Shooting with a truncated series for a Coulomb-plus-quartic potential in three dimensions

(a) A particle in three dimensions has H = −∇² + V with V = r⁴/2 − 4/r (ħ²/2m = 1). E₀ is its lowest energy. Enclose E₀ with a few terms of a Taylor series.
(b) As in (a), with V = 2r⁴ − 4/r.
(c) As in (a), with V = 9r⁴ − 4/r.

Bounds are rounded outwards (lower ones down, upper ones up). Gaps and percentages come from the rounded numbers as printed.

(a) The ground state has no node, so work among radial states. Here ∇²ψ = ψ″ + 2ψ′/r, with weight r².

Solve (H − E)Pφ = 0 by a series P = Σcₙrⁿ with c₀ = 1, and cut it off, leaving (H − E)Pφ = Rφ. If P > 0 and R ≥ 0, Barta's inequality gives E₀ ≥ E. If R ≤ 0 up to a first zero of P, then Pφ cut off there is a trial state, and E₀ ≤ E.

With E = −4 and φ = e^(−2r), n(n + 1)cₙ = (4n − 4)cₙ₋₁ + (1/2)cₙ₋₆. So c₁ = 0/2 = 0 and c₂ = 0/6 = 0. Stopping there,
  P = 1 > 0
  R = r⁴/2 ≥ 0
so E₀ ≥ −4.

With E = −17/5 and φ = e^(−3r/2), n(n + 1)cₙ = (3n − 4)cₙ₋₁ + (23/20)cₙ₋₂ + (1/2)cₙ₋₆. So c₁ = (−1)/2 = −1/2, c₂ = (−1 + 23/20)/6 = 1/40 and c₃ = (1/8 − 23/40)/12 = −3/80. Stopping there,
  P(2) = 1 − 1 + 1/10 − 3/10 < 0
  −R = 3r⁷/160 − r⁶/80 + r⁵/4 − r⁴/2 + 69r³/1600 + 217r²/800 = r³(r − 4/3)²(3r²/160 + 3r/80 + 19/60) + (5/18)r²(r − 9/10)² + r²(37/800 − 857r/43200) ≥ 0 up to r = 2
so E₀ ≤ −17/5 = −3.4.

With E = −7/2 and φ = e^(−5r/2), n(n + 1)cₙ = (5n − 4)cₙ₋₁ − (11/4)cₙ₋₂ + (1/2)cₙ₋₆. So c₁ = 1/2, c₂ = (3 − 11/4)/6 = 1/24, c₃ = (11/24 − 11/8)/12 = −11/144, c₄ = (−11/9 − 11/96)/20 = −77/1152 and c₅ = (−539/384 + 121/576)/30 = −275/6912. Stopping there,
  P(2) = 1 + 1 + 1/6 − 11/18 − 77/72 − 275/216 < 0
  −R = 275r⁹/13824 + 77r⁸/2304 + 11r⁷/288 − r⁶/48 − 9937r⁵/27648 + 4847r⁴/13824 = r⁴(r − 1)²(275r³/13824 + 253r²/3456 + 253r/1536 + 1627/6912) + r⁴(59/512 − 1475r/27648) ≥ 0 up to r = 2
so E₀ ≤ −7/2 = −3.5.

So −4.00 ≤ E₀ ≤ −3.50, a gap of 10% of the kinetic energy (5.00). Numerically (uncertified) E₀ ≈ −3.619. On the same scale the lower bound misses it by 7.6%, and the upper bounds −3.40 and −3.50 by 4.4% and 2.4%.

(b) With E = −11/3 and φ = e^(−3r), n(n + 1)cₙ = (6n − 4)cₙ₋₁ − (16/3)cₙ₋₂ + 2cₙ₋₆. So c₁ = 2/2 = 1 and c₂ = (8 − 16/3)/6 = 4/9. Stopping there,
  P = 4r²/9 + r + 1 > 0
  R = 8r⁶/9 + 2r⁵ + 2r⁴ − 64r²/27 + 8r/9 = r(r − 1/2)²(8r³/9 + 26r²/9 + 14r/3 + 32/9) + 7r³/18 + r²/54 ≥ 0
so E₀ ≥ −11/3 > −3.67.

With E = −5/2 and φ = e^(−2r), n(n + 1)cₙ = (4n − 4)cₙ₋₁ − (3/2)cₙ₋₂ + 2cₙ₋₆. So c₁ = 0/2 = 0, c₂ = (−3/2)/6 = −1/4 and c₃ = (−2)/12 = −1/6. Stopping there,
  P(2) = 1 − 1 − 4/3 < 0
  −R = r⁷/3 + r⁶/2 − 2r⁴ − r³/4 + 13r²/8 = r³(r − 1)²(r²/3 + 7r/6 + 2) + (5/6)r²(r − 27/20)² + 17r²/160 ≥ 0 up to r = 2
so E₀ ≤ −5/2 = −2.5.

With E = −11/4 and φ = e^(−3r), n(n + 1)cₙ = (6n − 4)cₙ₋₁ − (25/4)cₙ₋₂ + 2cₙ₋₆. So c₁ = 2/2 = 1, c₂ = (8 − 25/4)/6 = 7/24, c₃ = (49/12 − 25/4)/12 = −13/72, c₄ = (−65/18 − 175/96)/20 = −313/1152 and c₅ = (−4069/576 + 325/288)/30 = −3419/17280. Stopping there,
  P(2) = 1 + 2 + 7/6 − 13/9 − 313/72 − 3419/540 < 0
  −R = 3419r⁹/8640 + 313r⁸/576 + 13r⁷/36 − 7r⁶/12 − 44743r⁵/13824 + 182017r⁴/69120 = r⁴(r − 1)²(3419r³/8640 + 11533r²/8640 + 7589r/2880 + 11681/8640) + 2r⁴(r − 4/5)² + 743r⁵/23040 + 53r⁴/38400 ≥ 0 up to r = 2
so E₀ ≤ −11/4 = −2.75.

So −3.67 ≤ E₀ ≤ −2.75, a gap of 15% of the kinetic energy (6.14). Numerically (uncertified) E₀ ≈ −3.021. On the same scale the lower bound misses it by 11%, and the upper bounds −2.50 and −2.75 by 8.5% and 4.4%.

(c) With E = −3 and φ = e^(−4r), n(n + 1)cₙ = (8n − 4)cₙ₋₁ − 13cₙ₋₂ + 9cₙ₋₆. So c₁ = 4/2 = 2 and c₂ = (24 − 13)/6 = 11/6. Stopping there,
  P = 11r²/6 + 2r + 1 > 0
  R = 33r⁶/2 + 18r⁵ + 9r⁴ − 143r²/6 + 32r/3 = r²(r − 1/2)²(33r²/2 + 69r/2 + 315/8) + (123/4)r(r − 7/12)² + 211r²/96 + 13r/64 ≥ 0
so E₀ ≥ −3.

With E = 0 and φ = e^(−5r/2), n(n + 1)cₙ = (5n − 4)cₙ₋₁ − (25/4)cₙ₋₂ + 9cₙ₋₆. So c₁ = 1/2, c₂ = (3 − 25/4)/6 = −13/24 and c₃ = (−143/24 − 25/8)/12 = −109/144. Stopping there,
  P(3/2) = 1 + 3/4 − 39/32 − 327/128 < 0
  −R = 109r⁷/16 + 39r⁶/8 − 9r⁵/2 − 9r⁴ − 2725r³/576 + 2513r²/288 = r²(r − 5/6)²(109r³/16 + 779r²/48 + 3421r/192 + 509/54) + r²(16951/7776 − 28915r/20736) ≥ 0 up to r = 3/2
so E₀ ≤ 0.

With E = −1 and φ = e^(−4r), n(n + 1)cₙ = (8n − 4)cₙ₋₁ − 15cₙ₋₂ + 9cₙ₋₆. So c₁ = 4/2 = 2, c₂ = (24 − 15)/6 = 3/2, c₃ = (30 − 30)/12 = 0, c₄ = (−45/2)/20 = −9/8 and c₅ = (−81/2)/30 = −27/20. Stopping there,
  P(3/2) = 1 + 3 + 27/8 − 729/128 − 6561/640 < 0
  −R = 243r⁹/20 + 81r⁸/8 − 27r⁶/2 − 153r⁵/4 + 1341r⁴/40 = r⁴(r − 5/6)²(243r³/20 + 243r²/8 + 675r/16 + 887/32) + 8r⁴(r − 4/3)² + r⁴(103/1920 − r/64) ≥ 0 up to r = 3/2
so E₀ ≤ −1.

So −3.00 ≤ E₀ ≤ −1.00, a gap of 24% of the kinetic energy (8.29). Numerically (uncertified) E₀ ≈ −1.602. On the same scale the lower bound misses it by 17%, and the upper bounds 0.00 and −1.00 by 19% and 7.3%.